Two-sided Dirac bounds for a muon bound to an exponential Th nucleus

In the continuum in three dimensions (ħ = c = 1, unit mass), the radial Dirac equations are G′ + κG/r = (1 + E − V)F and F′ − κF/r = (1 − E + V)G, with V = −0.657[1/r − (1/r + 0.56)e^(−1.12r)]. This models a fixed nucleus with Z = 90, with rounded parameters and no other forces, and mc² is taken as 105.7 MeV. Bound the lowest level above −1 for κ = −3 (3d5/2), κ = 2 (3d3/2) and κ = −4 (4f7/2). Errors are relative to the binding energy 1 − E.

Bounds are rounded outwards (lower ones down, upper ones up). Errors come from the printed numbers.

Eliminating F shows that Q = ∫[(G′ + κG/r)²/(1 + E − V) + (1 − E + V)G²] dr vanishes on an eigenfunction. Its denominator is positive for E > −1, as V ≤ 0. Completing the square with any guess y(r) for −F/G gives Q ≥ ∫(1 + y²)(L − E)G² dr, where L = V + (1 − y² + y′ − 2κy/r)/(1 + y²). So E ≥ inf L. Since Q falls as E rises, any G with Q < 0 at a trial energy under 1 puts a level below it (Talman's minimax). Averages are taken in G². From a simple start, and with coefficients from convex optimization, each step adds the term that does best and can be rounded and proved in interval arithmetic, with near ties going to the shorter formula. A few of the others, picked by rank, are compared with it, using unrounded and uncertified optima. The tables give L at a few radii, the lower bound's error, and the time to round and prove it. Errors are measured from the middle of a validated node count's interval.

Take κ = −3 (3d5/2). As V ≥ −0.657/r, E ≥ √(1 − (0.657/3)²) ≥ 0.975724 (0.35%).
1. With y = 0.1108, L = V + (0.98772336 + 0.6648/r)/1.01227664 ≥ 0.975722, tightest at r ≈ 11.
2. Adding e^(−0.5r) removes 52% of the error. That gain would be 76% as large with r e^(−0.5r) and 1.4% with 1/(5 + r). With y = 0.1103 − 0.07e^(−0.5r), y′ + 6y/r = 0.6618/r + 0.035(r − 12)e^(−0.5r)/r and L ≥ 0.975767, tightest at r ≈ 4.9 and 14.
3. Adding r e^(−0.2r) removes 52% of the error. That gain would be 92% as large with e^(−0.1r) and 66% with r/(5 + r). With y = 0.1106 − 0.056e^(−0.5r) − 0.000278r e^(−0.2r), y′ + 6y/r = 0.6636/r + 0.028(r − 12)e^(−0.5r)/r + 0.0000556(r − 35)e^(−0.2r) and L ≥ 0.975789, tightest at r ≈ 6.1 and 15.
4. Adding r/(4 + r²) removes 35% of the error. That gain would be 89% as large with r e^(−0.5r) and under 1% with e^(−2r). With y = 0.1094 − 0.092e^(−0.5r) − 0.00166r e^(−0.2r) + 0.0331r/(4 + r²), y′ + 6y/r = 0.6564/r + 0.046(r − 12)e^(−0.5r)/r + 0.000332(r − 35)e^(−0.2r) + 0.0331(28 + 5r²)/(4 + r²)² and L ≥ 0.975796, tightest at r ≈ 12 and 22.
A node count gives 0.97580915 < E < 0.97580916.
step | L(5) | L(9.8) | L(15) | L(22) | L(30) | error | time
1 | 0.97754 | 0.975725 | 0.975727 | 0.975733 | 0.975736 | 0.36% | 20 ms
2 | 0.975770 | 0.975820 | 0.975771 | 0.975818 | 0.975855 | 0.17% | 90 ms
3 | 0.975904 | 0.975809 | 0.975790 | 0.975791 | 0.975792 | 0.083% | 0.2 s
4 | 0.975806 | 0.975803 | 0.975802 | 0.975796 | 0.975822 | 0.054% | 0.4 s
G = r³ e^(−0.22r) has ⟨V⟩ ≈ −0.048103497 and ⟨0.22²/(1.9758131 − V)⟩ ≈ 0.023916580, whose sum is below −0.0241869, so E ≤ 0.9758131 (0.016%). G = r^3.01 e^(−0.223r) has ⟨V⟩ ≈ −0.048594888 and ⟨(0.01/r − 0.223)²/(1.9758104 − V)⟩ ≈ 0.024405237, whose sum is below −0.0241896, so E ≤ 0.9758104 (0.0051%). The Schrödinger equation gives about 0.976090, rest mass included, which these bounds exclude even without the node count.

Take κ = 2 (3d3/2).
1. With y = −2.13/r + 0.09, y′ − 4y/r = 10.65/r² − 0.36/r and L ≥ 0.9736, tightest at r ≈ 12.
2. Adding r/(2 + r) removes 98% of the error. That gain would be 98% as large with 1/(0.5 + r). With y = −2.02/r − 0.128 + 0.23917r/(2 + r), y′ − 4y/r = 10.1/r² + 0.512/r − 0.47834(3 + 2r)/(2 + r)² and L ≥ 0.975219, tightest at r ≈ 6.3 and 15.
3. Adding r/(100 + r²) removes 75% of the error. That gain would be 86% as large with r/√(400 + r²). With y = −2.117/r − 0.06 + 0.17189r/(2 + r) − 0.0485r/(100 + r²), y′ − 4y/r = 10.585/r² + 0.24/r − 0.34378(3 + 2r)/(2 + r)² + 0.2425(60 + r²)/(100 + r²)² and L ≥ 0.9752456, tightest at r ≈ 5.9, 14 and 55.
A node count gives 0.97525454 < E < 0.97525455.
step | L(5) | L(9.3) | L(14) | L(21) | L(30) | error | time
1 | 0.9856 | 0.9743 | 0.9739 | 0.9755 | 0.9772 | 6.7% | 90 ms
2 | 0.975374 | 0.975248 | 0.975221 | 0.975239 | 0.975293 | 0.14% | 0.3 s
3 | 0.9752770 | 0.9752575 | 0.9752457 | 0.9752499 | 0.9752492 | 0.036% | 0.6 s
G = r³ e^(−0.23r) has ⟨V⟩ ≈ −0.050274094 and ⟨(5/r − 0.23)²/(1.9752593 − V)⟩ ≈ 0.025533352, whose sum is below −0.0247407, so E ≤ 0.9752593 (0.019%). G = r^2.93 e^(−0.224r) has ⟨V⟩ ≈ −0.050127278 and ⟨(4.93/r − 0.224)²/(1.9752562 − V)⟩ ≈ 0.025383454, whose sum is below −0.0247438, so E ≤ 0.9752562 (0.0067%).

Take κ = −4 (4f7/2). As V ≥ −0.657/r, E ≥ √(1 − (0.657/4)²) ≥ 0.98641874 (0.0066%).
1. With y = 0.0826865, y′ + 8y/r = 0.661492/r and L ≥ 0.98641874, tightest at r = ∞.
A node count gives 0.986419642 < E < 0.986419643.
step | L(10) | L(18) | L(26) | L(36) | L(50) | error | time
1 | 0.98642468 | 0.98641874 | 0.98641874 | 0.98641874 | 0.98641874 | 0.0066% | 20 ms
G = r⁴ e^(−0.17r) has ⟨V⟩ ≈ −0.027921517 and ⟨0.17²/(1.986426 − V)⟩ ≈ 0.014347467, whose sum is below −0.013574, so E ≤ 0.986426 (0.047%). G = r^3.95 e^(−0.164r) has ⟨V⟩ ≈ −0.0272770852 and ⟨(0.05/r + 0.164)²/(1.9864198 − V)⟩ ≈ 0.0136968108, whose sum is below −0.0135802, so E ≤ 0.9864198 (0.0012%).

Without the node counts, the best bounds above put E(2) − E(−3) between −0.0597 and −0.0570 MeV, which fixes the sign of this spin–orbit splitting, and E(−4) − E(2) between 1.1798 and 1.1812 MeV.